Mean inverse distances in the exact ground state of masses 1, 1 and ∞ and charges −3/2, −1 and 20

In the 3D continuum (ħ = 1), three particles with masses 1, 1 and ∞ and charges −3/2, −1 and 20 have
H = p₁²/2 + p₂²/2 + 3/(2r₁₂) − 30/r₁₃ − 20/r₂₃.
E is the bottom of the spectrum, with particle 3 fixed, with no exchange symmetry imposed. Bound ⟨1/r₁₂⟩ and ⟨1/r₂₃⟩ in the ground state.

Final and intermediate bounds are rounded outwards (lower ones down, upper ones up), with their coefficients rounded in the safe direction and ⟨r₁₂⟩ up. Percentages come from the printed numbers.

1. A trial state. Any state's mean energy bounds E from above. Put r₁₂ = x + y, r₁₃ = x + z, r₂₃ = y + z, with volume r₁₂r₁₃r₂₃ dx dy dz. For the weight exp(−αx − βy − γz), let Π = αβγ. In units of 1/Π³, the overlap (the integral of 1) is 2(α + β + γ)(αβ + αγ + βγ) − 4Π, and the integral of 1/r₁₂ is 2α²β² + (α + β + γ)Π. By parts, ψ = e^(−F) has ⟨p²⟩ = ⟨∇²F⟩/2. Take ψ = exp(−3r₁₃/2 − r₂₃).
ψ² has (α, β, γ) = (3, 2, 5), Π = 30 and overlap 2·10·31 − 4·30 = 500. 1/r₁₂ gives 2·6² + 300 = 372, 1/r₁₃ gives 2·15² + 300 = 750 and 1/r₂₃ gives 2·10² + 300 = 500.
Then p₁² gives (3/2)·750 = 1125 and p₂² gives 500. The kinetic energy is (1/2)·1125 + (1/2)·500 = 1625/2 and the net attraction is −(3/2)·372 + 30·750 + 20·500 = 31942.
Multiplying the exponents by λ gives ⟨H⟩ ≤ 1.625λ² − 63.884λ. At λ ≈ 19.66, E ≤ −63.884²/(4·1.625) ≤ −627.87. That's below the threshold −450, so a ground state exists.

2. Bazley's bound. Without 3/(2r₁₂) the ground state is exp(−30r₁₃ − 20r₂₃), at −450 − 200 = −650, and the next level is 150 higher. The bare ground state has ⟨r₁₂⟩ = 3/60 + 3/40 − (3·30² + 7·30·20 + 3·20²)/(2·50³) = 0.0926, so by Cauchy–Schwarz 3/(2r₁₂) is at least (3/2)/0.0926 times its projector. That lifts this one state and leaves the next level where it is.
E ≥ −650 + min((3/2)/0.0926, 150) ≥ −633.81.

3. Varying the repulsion. The ground state is a trial state for H + s/r₁₂, so a lower bound L on that gives s⟨1/r₁₂⟩ ≥ L + 627.87.
s = −1.5: L = −650, so ⟨1/r₁₂⟩ ≤ 14.8.
s = −0.75: L = −650 + min((3/4)/0.0926, 150) ≥ −641.91, so ⟨1/r₁₂⟩ ≤ 18.8.
s = 5.7: L = −650 + min(7.2/0.0926, 150) ≥ −572.25, so ⟨1/r₁₂⟩ ≥ 9.75.
s = 11.5: L = −650 + min(13/0.0926, 150) ≥ −509.62, so ⟨1/r₁₂⟩ ≥ 10.2.
s = 18.5: L = −650 + min(20/0.0926, 150) = −500, so ⟨1/r₁₂⟩ ≥ 6.91.

4. Varying particle 2's attraction. The same works for H + s/r₂₃. For 1s exponents a and b, ⟨r₁₂⟩ = 3/(2a) + 3/(2b) − (3a² + 7ab + 3b²)/(2(a + b)³).
s = −7: the exponent becomes 27 and ⟨r₁₂⟩ ≤ 0.07706; L = −450 − 27²/2 + min((3/2)/0.07706, 273.375) ≥ −795.04, so ⟨1/r₂₃⟩ ≤ 23.9.
s = −3: the exponent becomes 23 and ⟨r₁₂⟩ ≤ 0.08460; L = −450 − 23²/2 + min((3/2)/0.08460, 198.375) ≥ −696.77, so ⟨1/r₂₃⟩ ≤ 23.0.
s = 3: the exponent becomes 17 and ⟨r₁₂⟩ ≤ 0.1039; L = −450 − 17²/2 + min((3/2)/0.1039, 108.375) ≥ −580.07, so ⟨1/r₂₃⟩ ≥ 15.9.
s = 7: the exponent becomes 13 and ⟨r₁₂⟩ ≤ 0.1281; L = −450 − 13²/2 + min((3/2)/0.1281, 63.375) ≥ −522.80, so ⟨1/r₂₃⟩ ≥ 15.0.

5. The virial theorem. The kinetic energy is T = −E ≥ 627.87, and dilating the bare bound −650 limits the attraction to 2√(650T). The repulsion is the attraction less 2T, and that limit falls for T > 325/2, so ⟨1/r₁₂⟩ ≤ 2(√(650·627.87) − 627.87)/(3/2) ≤ 14.7.

Result: 10.2 ≤ ⟨1/r₁₂⟩ ≤ 14.7 and 15.9 ≤ ⟨1/r₂₃⟩ ≤ 23.0. The trial state has 14.6 and 19.7, and the widths are 30.8% and 36.0% of those, against 0.95% for the energy. A large basis gives 14.3 and 19.3 (uncertified).

Second case. Three particles with masses 1, 1 and ∞ and charges −2, −1 and 20 have
H = p₁²/2 + p₂²/2 + 2/r₁₂ − 40/r₁₃ − 20/r₂₃.

1. A trial state. Take ψ = exp(−11r₁₃/2 − 5r₂₃/2).
ψ² has (α, β, γ) = (11, 5, 16), Π = 880 and overlap 2·32·311 − 4·880 = 16384. 1/r₁₂ gives 2·55² + 28160 = 34210, 1/r₁₃ gives 2·176² + 28160 = 90112 and 1/r₂₃ gives 2·80² + 28160 = 40960.
Then p₁² gives (11/2)·90112 = 495616 and p₂² gives (5/2)·40960 = 102400. The kinetic energy is (1/2)·495616 + (1/2)·102400 = 299008 and the net attraction is −2·34210 + 40·90112 + 20·40960 = 4355260.
Multiplying the exponents by λ gives ⟨H⟩ ≤ 18.25λ² − 265.823λ. At λ ≈ 7.283, E ≤ −265.823²/(4·18.25) ≤ −967.97. That's below the threshold −800, so a ground state exists.

2. Bazley's bound. Without 2/r₁₂ the ground state is exp(−40r₁₃ − 20r₂₃), at −800 − 200 = −1000, and the next level is 150 higher. The bare ground state has ⟨r₁₂⟩ = 3/80 + 3/40 − (3·40² + 7·40·20 + 3·20²)/(2·60³) = 37/432, so by Cauchy–Schwarz 2/r₁₂ is at least 2/(37/432) times its projector.
E ≥ −1000 + min(2/(37/432), 150) = −36136/37 ≥ −976.65.

3. Varying the repulsion. The ground state is a trial state for H + s/r₁₂, so a lower bound L on that gives s⟨1/r₁₂⟩ ≥ L + 967.97.
s = −2: L = −1000, so ⟨1/r₁₂⟩ ≤ 16.1.
s = −1: L = −1000 + min(1/0.08565, 150) ≥ −988.33, so ⟨1/r₁₂⟩ ≤ 20.4.
s = 5: L = −1000 + min(7/0.08565, 150) ≥ −918.28, so ⟨1/r₁₂⟩ ≥ 9.93.
s = 10: L = −1000 + min(12/0.08565, 150) ≥ −859.90, so ⟨1/r₁₂⟩ ≥ 10.8.
s = 16: L = −1000 + min(18/0.08565, 150) = −850, so ⟨1/r₁₂⟩ ≥ 7.37.

4. Varying particle 2's attraction. The same works for H + s/r₂₃.
s = −8: the exponent becomes 28 and ⟨r₁₂⟩ ≤ 0.06724; L = −800 − 28²/2 + min(2/0.06724, 294) ≥ −1162.26, so ⟨1/r₂₃⟩ ≤ 24.3.
s = −4: the exponent becomes 24 and ⟨r₁₂⟩ ≤ 0.07474; L = −800 − 24²/2 + min(2/0.07474, 216) ≥ −1061.25, so ⟨1/r₂₃⟩ ≤ 23.4.
s = 4: the exponent becomes 16 and ⟨r₁₂⟩ ≤ 0.1027; L = −800 − 16²/2 + min(2/0.1027, 96) ≥ −908.53, so ⟨1/r₂₃⟩ ≥ 14.8.
s = 8: the exponent becomes 12 and ⟨r₁₂⟩ ≤ 0.1320; L = −800 − 12²/2 + min(2/0.1320, 54) ≥ −856.85, so ⟨1/r₂₃⟩ ≥ 13.8.

5. The virial theorem. The kinetic energy is T = −E ≥ 967.97, and dilating the bare bound −1000 limits the attraction to 2√(1000T). The repulsion is the attraction less 2T, and that limit falls for T > 250, so ⟨1/r₁₂⟩ ≤ 2(√(1000·967.97) − 967.97)/2 ≤ 15.9.

Result: 10.8 ≤ ⟨1/r₁₂⟩ ≤ 15.9 and 14.8 ≤ ⟨1/r₂₃⟩ ≤ 23.4. The trial state has 15.2 and 18.2, and the widths are 33.6% and 47.3% of those, against 0.90% for the energy. A large basis gives 15.4 and 18.8 (uncertified).